LiHe⁴⁺ at a bond length of 1 in a trap: a moment bootstrap for the energy, and which identities to add

An electron moves around two fixed nuclei on the z axis: A, of charge 3, at z = −0.5, and B, of charge 2, at z = 0.5. Its distances are a from A, b from B and r from the origin. A harmonic trap of frequency 6 is centred on the origin. E is the ground-state energy. In atomic units, without the constant Coulomb energy between A and B,
  H = −∇²/2 + V, with V = −3/a − 2/b + 18r².
A large variational calculation gives E ≈ −1.16330 (computed). The task is to prove a lower bound without a basis set.

Use the prolate spheroidal coordinates λ = a + b and μ = a − b, and let p = λ² − μ², so that λ ≥ 1, −1 ≤ μ ≤ 1 and V = 9(−1 + λ² + μ²)/2 − 10λ/p + 2μ/p. The lowest state is unique and has no nodes, so it is a function of λ and μ. With Δ = ∇²,
  |∇λ|² = 4(λ² − 1)/p, |∇μ|² = 4(1 − μ²)/p, ∇λ·∇μ = 0, Δλ = 8λ/p, Δμ = −8μ/p.

Let ψ be the lowest state, ⟨X⟩ the mean of X with weight |ψ|², and g = ∇ ln ψ. For any function f, ⟨f(H − E)⟩ = 0, which after integrating by parts reads
  ⟨f|g|²/2 + f(V − E) − Δf/4⟩ = 0.
For any vector field Y, integrating by parts gives
  ⟨Y·g + div Y/2⟩ = 0,
where div(h∇v) = ∇h·∇v + hΔv. Here Y and ∇f must stay bounded near the charges, have no jumps, and grow at most like a power, so that no boundary term is left. The bootstrap keeps a few of these identities, forgets that they come from a wave function, and allows any probability distribution of the configuration and of g that satisfies them. The bound is the lowest energy of any allowed distribution. An identity that this distribution already satisfies can't improve it alone. One that it violates may not either, if other distributions tie with it. To prove a bound, add the identities with multipliers, so that f and Y become sums. Completing the square in g gives
  ⟨f(V − E) − Δf/4 + div Y/2 − |Y|²/(2f)⟩ ≤ 0, provided that f ≥ 0.
So if the function in these brackets is nowhere negative with E₀ in place of E, then (E − E₀)⟨f⟩ ≥ 0, and E ≥ E₀. “Proved” means that this was verified rigorously for all configurations by Bernstein subdivision. Proved bounds are rounded down, and the gaps and their percentages come from the bounds and E as printed. Limits are for ε → 0⁺, and a vanishing probability can still add to a mean that is large there. The distributions are rounded, so they meet even the kept identities only to within about 3% of their terms.

Each round scans a list of 28 simple identities for single additions, taking each f with its matching Y. It also looks for groups, by adding all the identities up to some degree and, if they gain, dropping the least useful in turn. It sets aside additions that gain too little, are numerically doubtful, or would bring more than 6 new identities or 17 in all. Of the rest it keeps the one with the largest estimate of ln(old gap/new gap)/(n + 1), even if another has a better bound. Here n is the number of identities added, and the gap is to the computed E. Any other additions shown are picked afterwards, and only if their bounds are worse and don't nearly tie. The tests on the distributions also come afterwards, and play no part in the choice.

Start with (1) and (2):
  (1) f = 1: ⟨|g|²⟩/2 + 9⟨−1 + λ² + μ²⟩/2 − 10⟨λ/p⟩ + 2⟨μ/p⟩ − E = 0.
  (2) Y = ∇λ: ⟨∇λ·g⟩ + 4⟨λ/p⟩ = 0.
With f = 1 and Y = 3.1∇λ, E ≥ −11 is proved, which leaves a gap of 9.8 to the computed E.
The allowed distribution with the lowest energy is about this one (computed), which no wave function has:
  probability 1 at λ = 1.171, μ = −1 (on the axis, 0.086 from A), with g = −3.1∇λ

Round 1. Some of the candidate identities, tested on this distribution with E = −11:
  (3) Y = μ∇μ: ⟨μ∇μ·g⟩ + 2⟨1/p⟩ − 6⟨μ²/p⟩ = 0.
    Here the left side is 0 + 5.4 − 16.2 ≈ −10.8.
  (4) f = μ: ⟨μ|g|²⟩/2 + 2⟨μ/p⟩ − 10⟨λμ/p⟩ + 2⟨μ²/p⟩ + 9⟨μ(−1 + λ² + μ²)⟩/2 − E⟨μ⟩ = 0.
    Here the left side is −19.2 − 5.4 + 31.5 + 5.4 − 6.2 − 11.0 ≈ −4.9.
  (5) Y = μ∇λ: ⟨μ∇λ·g⟩ + 4⟨λμ/p⟩ = 0.
    Here the left side is 12.4 − 12.6 ≈ −0.2.
  (6) Y = ∇μ: ⟨∇μ·g⟩ − 4⟨μ/p⟩ = 0.
    Here the left side is 0 + 10.8 ≈ 10.8.
Adding identities to those kept so far would give (computed):
  (3): E ≥ −3.2
  (4) and (5): E ≥ −8.9
  (6): E ≥ −5.9
  (5): no gain (meaning under about 1% of what is left to gain)
Keep (3). With f = 1 and Y = 2.5∇λ − 0.83μ∇μ, E ≥ −3.17 is proved, which leaves a gap of 2.0.
The allowed distribution with the lowest energy is about this one (computed), which no wave function has:
  probability 0.86 at λ = 1.226, μ = −0.22 (0.50 from A), with g = −2.5∇λ − 0.18∇μ
  probability 0.14 at λ = 1.22, μ = −1 (on the axis, 0.11 from A), with g = −2.5∇λ − 0.83∇μ

Round 2. Some of the candidate identities, tested on this distribution with E = −3.17:
  (5) as above.
    Here the left side is 2.05 − 2.04 ≈ 0.01.
  (6) as above.
    Here the left side is −0.41 + 1.67 ≈ 1.26.
  (7) Y = λ∇λ: ⟨λ∇λ·g⟩ + 6⟨λ²/p⟩ − 2⟨1/p⟩ = 0.
    Here the left side is −5.35 + 7.89 − 1.76 ≈ 0.78.
Adding identities to those kept so far would give (computed):
  (5): no gain
  (6) and (7): E ≥ −1.73
  (7): E ≥ −2.15
  (6): E ≥ −2.77
Keep (6) and (7). With f = 1 and Y = (1.1 + 1.2λ)∇λ + (0.5 − 0.21μ)∇μ, E ≥ −1.76 is proved, which leaves a gap of 0.60.
One more round was tried, but did not end in a better proved bound.

With 5 identities, the gap is 6.1% of the first one.